Charge transfer with eight strictly correlated electrons on 9 sites of a square lattice

A finite lattice model has eight electrons, at most two per site. The sites are A (0,0), B (1,0), C (0,1), D (1,1), E (2,1), F (0,2), G (1,2), H (2,2), J (3,2):

  A B
  C D E
  F G H J

The Coulomb pair energy 100/r is rounded to w = 100, 71, 50, 45, 35, 33, 32, 28 at squared distances r² = 1, 2, 4, 5, 8, 9, 10, 13. A pair on one site has w = 150. For 0 ≤ x ≤ 1 the mean occupations are ρ = A 0.4, B 0.7, C 0.7, D 1.9, E 0.7, F 0.7, G 2 − x, H 0.7, J 0.2 + x. A plan is a mixture of configurations (lists of occupied sites) with these means, and V(x) is the least mean repulsion of any plan.

The pair energies are
    A   B   C   D   E   F   G   H   J
A 150 100 100  71  45  50  45  35  28
B     150  71 100  71  45  50  45  35
C         150 100  50 100  71  45  32
D             150 100  71 100  71  45
E                 150  45  71 100  71
F                     150 100  50  33
G                         150 100  50
H                             150 100
J                                 150

Lower bounds. For a potential u on the sites, let c be the least of repulsion minus summed u over the 2907 configurations. Averaging over a plan gives V(x) ≥ c + Σ u_i ρ_i(x), a line of slope u_J − u_G. Each u below is optimal at the stated x, and a configuration that attains c is in brackets.
1. At x = 0, u = (114, 189, 255, 418, 231, 205, 365, 205, 0) has c = 2241 − 2279 = −38 (ABDDFGGH) and Σuρ = 2329.3 − 365x, so V ≥ 2291.3 − 365x.
2. At x = 1, u = (0, 77, 119, 269, 134, 41, 168, 108, 3) has c = 1932 − 935 = 997 (ABDDFGHJ) and Σuρ = 1183 − 165x, so V ≥ 2180 − 165x.
3. Lines 1 and 2 cross at x ≈ 0.56, where u = (63, 135, 187, 337, 197, 133, 280, 191, 0) has c = 2118 − 1667 = 451 (ABDDFGHH) and Σuρ = 1815.6 − 280x, so V ≥ 2266.6 − 280x.
4. Lines 1 and 3 cross at x ≈ 0.29, where u = (93, 168, 234, 397, 209, 183, 343, 204, 0) has c = 2241 − 2128 = 113 (ABDDFGGH) and Σuρ = 2176.1 − 343x, so V ≥ 2289.1 − 343x.
5. Lines 2 and 3 cross at x ≈ 0.75, where u = (62, 139, 181, 331, 196, 103, 230, 170, 0) has c = 2128 − 1562 = 566 (ABDDEFGH) and Σuρ = 1666 − 230x, so V ≥ 2232 − 230x.
6. Lines 3 and 4 cross at x ≈ 0.36, where u = (96, 168, 221, 372, 197, 167, 315, 192, 0) has c = 2241 − 1997 = 244 (ABDDFGGH) and Σuρ = 2036.7 − 315x, so V ≥ 2280.7 − 315x.
7. Lines 3 and 5 cross at x ≈ 0.69, where u = (67, 139, 187, 337, 197, 133, 276, 187, 0) has c = 2128 − 1673 = 455 (ABDDEFGH) and Σuρ = 1809.2 − 276x, so V ≥ 2264.2 − 276x.
8. Lines 3 and 6 cross at x ≈ 0.40, where u = (62, 134, 187, 338, 197, 133, 281, 192, 0) has c = 2118 − 1670 = 448 (ABDDFGHH) and Σuρ = 1819.1 − 281x, so V ≥ 2267.1 − 281x.

Upper bounds. At both ends, and wherever the highest line changes, a plan attains it:
x = 0: 0.2 ADDEFGGJ + 0.2 BCDDEGGH + 0.2 BCDDFGGH + 0.1 ABDDFGGH + 0.1 ADDEFGGH + 0.1 BCCDEGGH + 0.1 BCDDEFGG costs 0.2·2078 + 0.2·2408 + 0.2·2382 + 0.1·2241 + 0.1·2283 + 0.1·2245 + 0.1·2408 = 2291.3.
Lines 1 and 4, x = 2.2/22 = 0.1: 0.3 ADDEFGGJ + 0.2 BCDDEGGH + 0.2 BCDDFGGH + 0.1 ABDDFGGH + 0.1 BCCDEGGH + 0.1 BCDDEFGH costs 0.3·2078 + 0.2·2408 + 0.2·2382 + 0.1·2241 + 0.1·2245 + 0.1·2248 = 2254.8.
Lines 4 and 6, x = 8.4/28 = 0.3: 0.3 ADDEFGGJ + 0.2 BCDDEGGJ + 0.2 BCDDFGHH + 0.1 ABDDFGGH + 0.1 BCCDEGGH + 0.1 BCDDEFGH costs 0.3·2078 + 0.2·2204 + 0.2·2243 + 0.1·2241 + 0.1·2245 + 0.1·2248 = 2186.2.
Lines 6 and 8, x = 13.6/34 = 0.4: 0.3 ADDEFGGJ + 0.2 BCDDEGGJ + 0.1 ABDDFGHH + 0.1 BCCDEGGH + 0.1 BCDDEFGH + 0.1 BCDDFGHH + 0.1 BCDDFGHJ costs 0.3·2078 + 0.2·2204 + 0.1·2118 + 0.1·2245 + 0.1·2248 + 0.1·2243 + 0.1·2051 = 2154.7.
Lines 8 and 3, x = 0.5: 0.2 ADDEFGGJ + 0.2 BCDDEGGJ + 0.2 BCDDFGHJ + 0.1 ABDDFGHH + 0.1 ADDEFGHJ + 0.1 BCCDEGGH + 0.1 BCDDEFGH costs 0.2·2078 + 0.2·2204 + 0.2·2051 + 0.1·2118 + 0.1·1989 + 0.1·2245 + 0.1·2248 = 2126.6.
Lines 3 and 7, x = 2.4/4 = 0.6: 0.2 ADDEFGHJ + 0.2 BCDDEGGJ + 0.2 BCDDFGHJ + 0.1 ABDDFGHH + 0.1 ADDEFGGJ + 0.1 BCCDEGGJ + 0.1 BCDDEFGH costs 0.2·1989 + 0.2·2204 + 0.2·2051 + 0.1·2118 + 0.1·2078 + 0.1·2054 + 0.1·2248 = 2098.6.
Lines 7 and 5, x = 32.2/46 = 0.7: 0.3 ADDEFGHJ + 0.3 BCDDFGHJ + 0.2 BCDDEGGJ + 0.1 ABDDEFGH + 0.1 BCCDEGGJ costs 0.3·1989 + 0.3·2051 + 0.2·2204 + 0.1·2128 + 0.1·2054 = 2071.
Lines 5 and 2, x = 52/65 = 0.8: 0.3 ADDEFGHJ + 0.2 BCDDEGGJ + 0.2 BCDDFGHJ + 0.1 ABDDFGHJ + 0.1 BCCDEGGJ + 0.1 BCDDEFHJ costs 0.3·1989 + 0.2·2204 + 0.2·2051 + 0.1·1932 + 0.1·2054 + 0.1·2017 = 2048.
x = 1: 0.2 ADDEFGJJ + 0.2 BCDDEGHJ + 0.2 BCDDFGHJ + 0.1 ABDDFGHJ + 0.1 ADDEFGHJ + 0.1 BCCDEGGJ + 0.1 BCDDEFHJ costs 0.2·1884 + 0.2·2144 + 0.2·2051 + 0.1·1932 + 0.1·1989 + 0.1·2054 + 0.1·2017 = 2015.
Mixing neighbouring plans attains it in between, so V is exact throughout. Its greatest sag below its end-to-end chord is 26.92, and relative to that the largest gap was 84% with 2 lines, 16% with 3, 11% with 4, 5.9% with 5, 1.4% with 6 and 0.36% with 7.

At a kink two potentials are optimal, so their difference stops a combination of counts n from fluctuating:
x | slope | in every optimal plan
0.1 | −365 → −343 | 21n(J) + 20n(H) − n(EFG) = 17, and also n(HJ) = 1
0.3 | −343 → −315 | 15n(A) + 12n(BJ) − n(C) − 4n(F) − 13n(D) − 16n(G) = −35, and also n(CDFG) = 5
0.4 | −315 → −281 | n(EHJ) = 2
0.5 | −281 → −280 | n(AB) − n(DGH) = −3
0.6 | −280 → −276 | n(AB) − n(GH) = −1
0.7 | −276 → −230 | 6n(BJ) + 5n(E) + n(A) − 11n(H) − 24n(F) − 40n(G) = −63, and also n(FG) = 2
0.8 | −230 → −165 | n(J) = 1
For any bias b between −230 and −165, V(x) − bx is least at x = 0.8.